Ground-state phase diagram of the Ising model on the square-kagome lattice

The infinite square-kagome lattice has sites (−1,−1), (1,−1), (−1,1), (1,1) of type A and (3,0), (0,3) of type B, repeated with periods (6,0) and (0,6), with metric R² = x² + y². Each site has a spin σ = ±1, and H = Σ J σᵢσⱼ, counting each pair once, with couplings labelled by symmetry class.

class | R² | example | pairs per site
1 | 4 | (−1,1) to (1,1), A–A | 2/3
2 | 5 | (1,1) to (3,0), A–B | 4/3
3 | 8 | (−1,−1) to (1,1), A–A | 1/3
4 | 16 | (1,1) to (5,1), A–A | 2/3

Bound the ground-state energy per site, E₀, for all real J₁, J₂, J₃ and J₄.

With spatial averages C = ⟨σᵢσⱼ⟩, the energy per site is E = (2/3)J₁C₁ + (4/3)J₂C₂ + (1/3)J₃C₃ + (2/3)J₄C₄. An inequality that holds in every state of a small cluster can be averaged over all the cluster's symmetry images. That makes it a linear constraint on these moments in any configuration, periodic or not. Below, a, b, c, … are the values on a cluster's sites, in order, and brackets give the classes of their pairs.

On the right triangle a (1,−1), b (−1,1), c (1,1) [ac, bc in class 1; ab in 3], ⟨(a+b−c)²⟩ = 3 − 4C₁ + 2C₃ ≥ 1, as the sum is odd, so L₁ = 1 − 2C₁ + C₃ ≥ 0.
On the triangle a (3,0), b (1,1), c (5,1) [ab, ac in 2; bc in 4], (b+c−a)² ≥ 1 gives L₂ = 1 − 2C₂ + C₄ ≥ 0.
On the sites of L₂, (a+b+c)² ≥ 1 gives L₃ = 1 + 2C₂ + C₄ ≥ 0.
On (1,−1), (3,0), (1,1) [ac in 1; ab, bc in 2], (a−b+c)² ≥ 1 gives L₄ = 1 + C₁ − 2C₂ ≥ 0.
On the sites of L₄, (a+b+c)² ≥ 1 gives L₅ = 1 + C₁ + 2C₂ ≥ 0.
On the sites of L₁, (a+b+c)² ≥ 1 gives L₆ = 1 + 2C₁ + C₃ ≥ 0.

These, with the obvious 1 − C₃ ≥ 0 and 1 − C₄ ≥ 0, enclose a polytope with 10 vertices. As E is linear, its least value at a vertex bounds E₀ from below.

vertex | k with Lₖ = 0 | C₁ | C₂ | C₃ | C₄ | E
I | 1, 2, 4 | 1 | 1 | 1 | 1 | (2J₁ + 4J₂ + J₃ + 2J₄)/3
II | 1, 3, 5 | 1 | −1 | 1 | 1 | (2J₁ − 4J₂ + J₃ + 2J₄)/3
III | 2, 3, 4, 5, 6 | −1 | 0 | 1 | −1 | (J₃ − 2J₁ − 2J₄)/3
IV | 1, 2, 3 | 1 | 0 | 1 | −1 | (2J₁ + J₃ − 2J₄)/3
V | 1, 4, 6 | 0 | 1/2 | −1 | 1 | (2J₂ − J₃ + 2J₄)/3
VI | 1, 2, 4, 6 | 0 | 1/2 | −1 | 0 | (2J₂ − J₃)/3
VII | 1, 2, 3, 6 | 0 | 0 | −1 | −1 | (−J₃ − 2J₄)/3
VIII | 1, 5, 6 | 0 | −1/2 | −1 | 1 | (2J₄ − 2J₂ − J₃)/3
IX | 1, 3, 5, 6 | 0 | −1/2 | −1 | 0 | (−2J₂ − J₃)/3
X | 4, 5, 6 | −1 | 0 | 1 | 1 | (J₃ + 2J₄ − 2J₁)/3

Periodic structures realize these:
I: σ = +1 everywhere.
II: σ = +1 on type A and σ = −1 on type B.
III: σ = −1 only where 2x − y ≡ 3 mod 6 (6-site cell).
IV: σ = −1 only at (−1,−1), (1,−1), (−3,0), (−1,1), (1,1), with periods (6,6), (6,−6) (12-site cell).
V: σ = −1 only where 2x + y ≡ 0, 3 mod 4 (12-site cell).
VI: σ = −1 only at (−1,1), (1,1), (0,3), (−1,5), (1,5), with periods (6,6), (6,−6) (12-site cell).
VII: σ = −1 only at (1,−1), (1,1), (−1,5), (−1,7), with periods (6,0), (0,12) (12-site cell).
VIII: σ = −1 only where y ≡ 1 mod 4 (12-site cell).
IX: σ = −1 only at (−1,−1), (1,−1), (−3,0), (5,1), (0,3), (−1,5), with periods (6,6), (6,−6) (12-site cell).
X: σ = −1 only at (−1,−1), (−3,0), (1,1), (5,1), (1,5), with periods (6,6), (6,−6) (12-site cell).

As all 10 are realized, the bound is always exact. A realized vertex is a ground state wherever no adjacent vertex (in brackets) is lower, for example:
VIII: J₁ + J₃ ≥ J₂ (II), J₂ ≥ 0 (V), J₄ ≤ 0 (IX), J₂ + J₃ ≥ J₁ (X).
IX: J₁ + J₃ + J₄ ≥ J₂ (II), J₂ + J₃ ≥ J₁ + J₄ (III), J₂ ≥ J₄ (VII), J₄ ≥ 0 (VIII).
X: J₁ + J₂ ≥ 0 (I), J₁ ≥ J₂ (II), J₄ ≤ 0 (III), J₁ + J₂ ≥ J₃ (V), J₁ ≥ J₂ + J₃ (VIII).

The last table starts from the box in which each moment has its own range, and admits the Lₖ by cluster size. It counts the region's vertices and those that a structure realizes. The searches whose results were kept took 0.2 s.

inequalities | vertices | realized | relative volume
none | 16 | 2 | 5.65
up to 3 sites | 10 | 10 | 1.00